Blume–Capel model on the triangular lattice, with J₁, J₃ and D

The infinite triangular lattice consists of the integer points (x, y), with metric R² = x² + xy + y². Each site has a spin S = 0 or ±1, and H = Σ J SᵢSⱼ + Σ D Sᵢ², counting each pair once, with couplings labelled by symmetry class.

class | R² | example | pairs per site
1 | 1 | (0,0) to (1,0) | 3
3 | 4 | (0,0) to (2,0) | 3

Bound the ground-state energy per site, E₀, for (J₁, J₃, D) = (3, 1, 2), (5, −1, 9), (−5, 3, 1), (4, 1, −1) and (2, −1, 3).

With spatial averages Q = ⟨S²⟩ and C = ⟨SᵢSⱼ⟩, the energy per site is E = 3J₁C₁ + 3J₃C₃ + DQ. An inequality that holds in every state of a small cluster can be averaged over all the cluster's symmetry images. That makes it a linear constraint on these moments in any configuration, periodic or not. Below, a, b, c, … are the values on a cluster's sites, in order, and brackets give the classes of their pairs. Each step adds a constraint that the last optimum violates, and minimizes E again. The steps were picked from a wider search, with the final certificate known.

For (3, 1, 2), E = 2Q + 9C₁ + 3C₃. Term by term, E ≥ −12 at the moments (Q, C₁, C₃) = (0, −1, −1).
On the pair a (0,0), b (1,0) [in class 1], a² + b² + 2ab ≥ 0 in all 3² states, so L₁ = Q + C₁ ≥ 0. It was −1 at the last optimum; now linear programming gives E ≥ −10 at (1, −1, −1).
On the equilateral triangle a (0,0), b (1,0), c (0,1) [all pairs in class 1], ab + ac + bc ≥ −1 in all 3³ states, so L₂ = 1 + 3C₁ ≥ 0. It was −2; now E ≥ −16/3 at (1/3, −1/3, −1).
On (0,0), (2,0), (0,2) [all pairs in class 3], a² + b² + c² + 2ab + 2ac + 2bc ≥ 0 in all 3³ states, so L₃ = Q + 2C₃ ≥ 0. It was −5/3; now E ≥ −17/6 at (1/3, −1/3, −1/6).
On the sites of L₂, a² + b² + c² + 2ab + 2ac + 2bc ≥ 0 in all 3³ states, so L₄ = Q + 2C₁ ≥ 0. It was −1/3; now E ≥ −8/3 at (2/3, −1/3, −1/3).
The certificate is E + 8/3 = (8/3)L₂ + (3/2)L₃ + (1/2)L₄, in which no term is negative. From above, a search of periodic cells suggests S = −1 where x − y ≡ 0 mod 3; S = +1 for 2; otherwise S = 0 (3-site √3×√3 cell). Per cell SᵢSⱼ sums to −3 over 9 and −3 over 9 pairs, which matches the optimum, so E₀ = −8/3.
Relative to the ordering energy (a uniformly random configuration’s energy minus this one’s), 4/3 + 8/3 = 4, the gap went 233%, 183%, 67%, 4.2%, 0, and dropping one constraint reopens it to 33% (L₂), 50% (L₃) or 4.2% (L₄). For general couplings the multipliers are (3J₁ + 3J₃ − 2D)/3 on L₂, 3J₃/2 on L₃ and (2D − 3J₃)/2 on L₄. Varying J₃ alone, the proof holds for 0 ≤ J₃ ≤ 4/3.

For (5, −1, 9), E = 9Q + 15C₁ − 3C₃. With L₁ to L₄, E ≥ −3 at (0, 0, 1).
On (0,0), (2,0) [in class 3], the integer N = a−b has ⟨N⟩ = 0 and ⟨N²⟩ = 2Q − 2C₃, so N(N−1) ≥ 0 gives L₅ = Q − C₃ ≥ 0. It was −1; now E ≥ −1 at (2/3, −1/3, 2/3).
On a (0,0), b (1,0), c (2,0), d (0,1), e (1,1), add these lines, whose means follow the arrows:
  4b² + 2(a² + c² + d² + e²) → 12Q
  5(bd + be) + 4(ad + ce) + 3(ab + bc) + 2de → 26C₁
  −2ac → −2C₃
Over 3⁵ states the least sum is 0, so L₆ = 6Q + 13C₁ − C₃ ≥ 0. It was −1; now E ≥ 0 at (0, 0, 0).
The certificate is E = (24/13)L₅ + (15/13)L₆ + (3/13)Q. Take S = 0 everywhere. Per cell SᵢSⱼ sums to 0 over 3 and 0 over 3 pairs, which matches the optimum, so E₀ = 0.
Relative to the ordering energy, 6, the gap went 50%, 17%, 0, and dropping one constraint reopens it to 31% (L₅) or 17% (L₆). For general couplings the multipliers are (−3J₁ − 39J₃)/13 on L₅, 3J₁/13 on L₆ and (39J₃ + 13D − 15J₁)/13 on Q. Varying J₃ alone, the proof holds for −14/13 ≤ J₃ ≤ −5/13.

For (−5, 3, 1), E = Q − 15C₁ + 9C₃. With L₁ to L₆, E ≥ −37/2 at (1, 1, −1/2).
On (0,0), (1,0), (2,0) [ab, bc in class 1; ac in 3], (2b−a−c)(2b−a−c−1) ≥ 0 gives L₇ = 3Q − 4C₁ + C₃ ≥ 0. It was −3/2; now E ≥ −103/8 at (1, 5/8, −1/2).
On the sites of L₇, −ab + ac − bc ≥ −1 in all 3³ states, so L₈ = 1 − 2C₁ + C₃ ≥ 0. It was −3/4; now E ≥ −103/14 at (4/7, 5/14, −2/7).
On a (0,−1), b (2,−1), c (−1,0), d (0,0), e (1,0), f (2,0), g (0,1), k (−1,2), l (0,2), add:
  4(d² + e² + g²) + 2(a² + b² + c² + f² + k² + l²) → 24Q
  −4(ad + be + cd + ef + gk + gl) − 7(de + dg + eg) → −45C₁
  6(ag + bg + ce + df + dl + ek) + 4(ab + ck + fl) → 48C₃
Over 3⁹ states the least sum is −9, so L₉ = 3 + 8Q − 15C₁ + 16C₃ ≥ 0. It was −33/14; now E ≥ −121/17 at (1, 5/17, −7/17).
On the sites of L₃, ab + ac + bc ≥ −1 in all 3³ states, so L₁₀ = 1 + 3C₃ ≥ 0. It was −4/17; now E ≥ −85/12 at (11/12, 1/3, −1/3).
The certificate is E + 85/12 = (105/16)L₈ + (1/8)L₉ + (7/48)L₁₀. Take S = −1 where y ≡ 0, 1 mod 4; otherwise S = +1 (4-site cell). Per cell SᵢSⱼ sums to 4 over 12 and −4 over 12 pairs, and the moments are (1, 1/3, −1/3), so −85/12 ≤ E₀ ≤ −7. The gap, (1/8)·(2/3) = 1/12, comes from L₉ = 2/3. The search did not close it.
Relative to the ordering energy, 2/3 + 7 = 23/3, the gap went 150%, 77%, 4.7%, 1.5%, 1.1%, and dropping one constraint widens it to 41% (L₈), 4.7% (L₉) or 1.5% (L₁₀). The simpler choice of S = −1 everywhere has moments (1, 1, 1), so the certificate's nonzero terms are L₉ = 12 and L₁₀ = 4, and it lies (1/8)·12 + (7/48)·4 = 25/12 above the lower bound.

For (4, 1, −1), E = −Q + 12C₁ + 3C₃. With L₁ to L₁₀, E ≥ −6 at (1, −1/3, −1/3).
The certificate is E + 6 = 4L₂ + L₁₀ + (1 − Q). Take S = +1 where x − y ≡ 0 mod 3; otherwise S = −1 (3-site √3×√3 cell). Per cell SᵢSⱼ sums to −3 over 9 and −3 over 9 pairs, which matches the optimum, so E₀ = −6.
Relative to the ordering energy, −2/3 + 6 = 16/3, dropping one constraint reopens the gap to 35% (L₂) or 9.4% (L₁₀). In this structure (0,1) and its periodic copies can each change at no cost, and no two share a term, so the residual entropy is at least (1/3) ln 2 per site.

For (2, −1, 3), E = 3Q + 6C₁ − 3C₃. With L₁ to L₁₀, E ≥ −2 at (13/15, −1/3, 13/15).
The certificate is E + 2 = 2L₂ + 3L₅. Take S = −1 where y ≡ 0 mod 2; otherwise S = +1 (2-site cell). Per cell SᵢSⱼ sums to −2 over 6 and 6 over 6 pairs, and the moments are (1, −1/3, 1), so E₀ = −2.
Relative to the ordering energy, 2 + 2 = 4, dropping one constraint reopens the gap to 7.7% (L₂) or 13% (L₅). The simpler choice of S = 0 everywhere has moments (0, 0, 0), so the certificate's nonzero term is L₂ = 1, and it lies 2·1 = 2 above the lower bound.

The searches whose results were kept took 0.5 s.